Three proposed lower bounds for masses 1, 1 and ∞ and charges −1, −1 and 3/2

In the 3D continuum (ħ = 1), three particles with masses 1, 1 and ∞ and charges −1, −1 and 3/2 have
H = p₁²/2 + p₂²/2 + 1/r₁₂ − 3/(2r₁₃) − 3/(2r₂₃).
E is the bottom of the spectrum, with particle 3 fixed, with no exchange symmetry imposed.
Test these claims.
(a) The exact ground state has ⟨1/r₁₂⟩ ≥ 1/(⟨r₁₃⟩ + ⟨r₂₃⟩), and 1s orbitals have ⟨r⟩ = 1 and 1, so E ≥ −9/4 + 1/(1 + 1).
(b) The state exp(−3r₁₃/2 − 3r₂₃/2) minimizes the rest of H, and any change to it costs energy, so adding its repulsion gives E ≥ −9/4 + 15/16.
(c) Particle 1 has at least −9/8, and screens particle 2's attraction from 3/2 to 1/2, so E ≥ −9/8 − 1·(1/2)²/2.

Final and intermediate bounds are rounded outwards (lower ones down, upper ones up) unless marked otherwise, with their coefficients rounded in the safe direction. The gap comes from the printed bounds.

1. A trial state. Any state's mean energy bounds E from above. Put r₁₂ = x + y, r₁₃ = x + z, r₂₃ = y + z, with volume r₁₂r₁₃r₂₃ dx dy dz. For the weight exp(−αx − βy − γz), let Π = αβγ. In units of 1/Π³, the overlap (the integral of 1) is 2(α + β + γ)(αβ + αγ + βγ) − 4Π, and the integral of 1/r₁₂ is 2α²β² + (α + β + γ)Π. By parts, ψ = e^(−F) has ⟨p²⟩ = ⟨∇²F⟩/2. Between two exponentials with exponents a, b and a′, b′ at a particle, its p² gives (a + b)(a′ + b′) − (ab′ + a′b)(1 − cos θ), with θ the angle there, and the integral of 1 − cos θ₁ is 4α²(β + γ). Take ψ = φ + χ, with φ = exp(r₁₂ − 6r₁₃ − 4r₂₃) and χ = exp(r₁₂ − 4r₁₃ − 6r₂₃).
φ² has (α, β, γ) = (10, 6, 20), Π = 1200 and overlap 2·36·380 − 4·1200 = 22560. 1/r₁₂ gives 2·60² + 43200 = 50400, 1/r₁₃ gives 2·200² + 43200 = 123200 and 1/r₂₃ gives 2·120² + 43200 = 72000.
Then p₁² gives −50400 + 6·123200 = 688800 and p₂² gives −50400 + 4·72000 = 237600. The kinetic energy is (1/2)·688800 + (1/2)·237600 = 463200 and the net attraction is −50400 + (3/2)·123200 + (3/2)·72000 = 242400.
φχ has (α, β, γ) = (8, 8, 20), Π = 1280 and overlap 2·36·384 − 4·1280 = 22528. 1/r₁₂ gives 2·64² + 46080 = 54272, 1/r₁₃ gives 2·160² + 46080 = 97280 and 1/r₂₃ gives 2·160² + 46080 = 97280. The three 1 − cos θ give 7168, 7168 and 25600.
Then p₁² gives 15·22528 + 10·7168 = 409600 and p₂² gives 15·22528 + 10·7168 = 409600. The kinetic energy is (1/2)·409600 + (1/2)·409600 = 409600 and the net attraction is −54272 + (3/2)·97280 + (3/2)·97280 = 237568.
χ² mirrors φ², so φχ counts with the relative weight (15/16)³ ≈ 0.8239746. The sums are about 41122.5 for the norm, 800700 for the kinetic energy and 438150 for the attraction.
Multiplying the exponents by λ gives ⟨H⟩ ≤ 19.472λ² − 10.654λ. At λ ≈ 0.2736, E ≤ −10.654²/(4·19.472) ≤ −1.457.

2. A bound that holds. Without 1/r₁₂ the ground state is exp(−3r₁₃/2 − 3r₂₃/2), at −9/8 − 9/8 = −9/4, and the next level is 27/32 higher. The bare ground state has ⟨r₁₂⟩ = 35/(16·(3/2)) = 35/24, so by Cauchy–Schwarz 1/r₁₂ is at least 1/(35/24) times its projector. That lifts this one state and leaves the next level where it is.
E ≥ −9/4 + min(1/(35/24), 27/32) = −219/140 ≥ −1.565.

3. The claims.
(a) comes to −1.75. That's true, as E ≥ −1.565, but the argument fails. Those radii belong to the bare orbitals, and nothing here bounds the exact state's.
(b) comes to −1.313 (rounded down), and is false: the trial state lies at least 0.144 below it. A small change costs only at second order, and lowers the repulsion at first order. First-order perturbation theory is an upper bound.
(c) comes to −1.25, and is false: the trial state lies at least 0.207 below it. By Newton's theorem 1/r₂₃ is the most that a spherical cloud can repel, so this is an upper bound.

Result: −1.565 ≤ E ≤ −1.457. The gap is 7.4% of the trial state's total binding, 1.457.